Building the Kantorovich potential of three electrons on 11 sites of a square lattice

A finite lattice model has three electrons, at most one per site. The sites are A (1,0), B (0,1), C (1,1), D (2,1), E (0,2), F (1,2), G (2,2), H (3,2), J (1,3), K (2,3), L (3,3):

    A
  B C D
  E F G H
    J K L

The gate-screened pair energy 100(1/r − 1/√(r² + 36)) is rounded to w = 84, 54, 34, 29, 20, 18, 17, 13 at squared distances r² = 1, 2, 4, 5, 8, 9, 10, 13. The mean occupations are ρ = A 0.4, B 0.2, C 0.2, D 0.2, E 0.4, F 0.2, G 0.2, H 0.2, J 0.4, K 0.4, L 0.2. A plan is a mixture of configurations (lists of occupied sites) with these means, and V is the least mean repulsion of any plan. No quantum state with these occupations has less.

The pair energies are
   B  C  D  E  F  G  H  J  K  L
A 54 84 54 29 34 29 20 18 17 13
B    84 34 84 54 29 17 29 20 13
C       84 54 84 54 29 34 29 20
D          29 54 84 54 29 34 29
E             84 34 18 54 29 17
F                84 34 84 54 29
G                   84 54 84 54
H                      29 54 84
J                         84 34
K                            84

Given any potential u on the sites, call a configuration's repulsion minus its sum of u its net energy. If c is the lowest of the 165 net energies, averaging gives V ≥ c + Σ u_i ρ_i. Start from u = 0. The lowest configuration is AEL, so V ≥ c = 29 + 13 + 17 = 59.

If every lowest configuration has at most k electrons in a set S, but ρ(S) > k, raising u on S by δ gains δ(ρ(S) − k), until a fuller configuration ties. Each step scans many sets for an S with a large gain. It lists the configurations that are lowest, then one that ties with them soonest and its present net energy.
1. S = CFGK has ρ = 1 but gets none from AEL. AEK has 1 there, at 75, so δ = 16. Now u = (0, 0, 16, 0, 0, 16, 16, 0, 0, 16, 0), c = 59, V ≥ 75.
2. S = BCDEFGJ has ρ = 1.8 but gets 1 from AEK, AEL. BDK has 2 there, at 88 − 16 = 72, so δ = 13. Now u = (0, 13, 29, 13, 13, 29, 29, 0, 13, 16, 0), c = 46, V ≥ 85.4.
3. S = FGJK has ρ = 1.2 but gets at most 1 from AEK, AEL, BDK, CJL. BGJ has 2 there, at 112 − 13 − 29 − 13 = 57, so δ = 11. Now u = (0, 13, 29, 13, 13, 40, 40, 0, 24, 27, 0), c = 35, V ≥ 87.6.
4. S = CDEFGH has ρ = 1.4 but gets 1 from AEK, BDK, BGJ, CJL. AEG has 2 there, at 92 − 13 − 40 = 39, so δ = 4. Now u = (0, 13, 33, 17, 17, 44, 44, 4, 24, 27, 0), c = 31, V ≥ 89.2.
5. S = F has ρ = 0.2 but gets none from AEG, AEK, BDK, BGJ, CHJ, CJL, DEK. AFL has 1 there, at 76 − 44 = 32, so δ = 1. Now u = (0, 13, 33, 17, 17, 45, 44, 4, 24, 27, 0), c = 31, V ≥ 89.4.

The lowest configurations can now be mixed into ρ, and such a plan attains the bound:
probability | configuration | repulsion | sum of u
0.2 | AEK | 29 + 17 + 29 = 75 | 44
0.2 | AFL | 34 + 13 + 29 = 76 | 45
0.2 | BGJ | 29 + 29 + 54 = 112 | 81
0.2 | CHJ | 29 + 34 + 29 = 92 | 61
0.2 | DEK | 29 + 34 + 29 = 92 | 61
Hence V = 0.2·75 + 0.2·76 + 0.2·112 + 0.2·92 + 0.2·92 = 89.4, which is 92.04 below the mean field, Σ_{i<j} w_ij ρ_i ρ_j = 181.44. Relative to that 92.04, the gap was 33% initially, 16% after step 1, 2.0% after step 3 and 0.22% after step 4.

An error in the potential leaves the bound valid, at this price:
change | a lowest configuration | change in c | change in Σ u_i ρ_i | loss
u_A + 5 | AEG | −5 | 2 | 3
u_A − 5 | BDK | 0 | −2 | 2
u_J + 5 | BGJ | −5 | 2 | 3
u_J − 5 | AEG | 0 | −2 | 2
u_B + 5 | BDK | −5 | 1 | 4
u_B − 5 | AEG | 0 | −1 | 1
u_D + 5 | BDK | −5 | 1 | 4
u_D − 5 | AEG | 0 | −1 | 1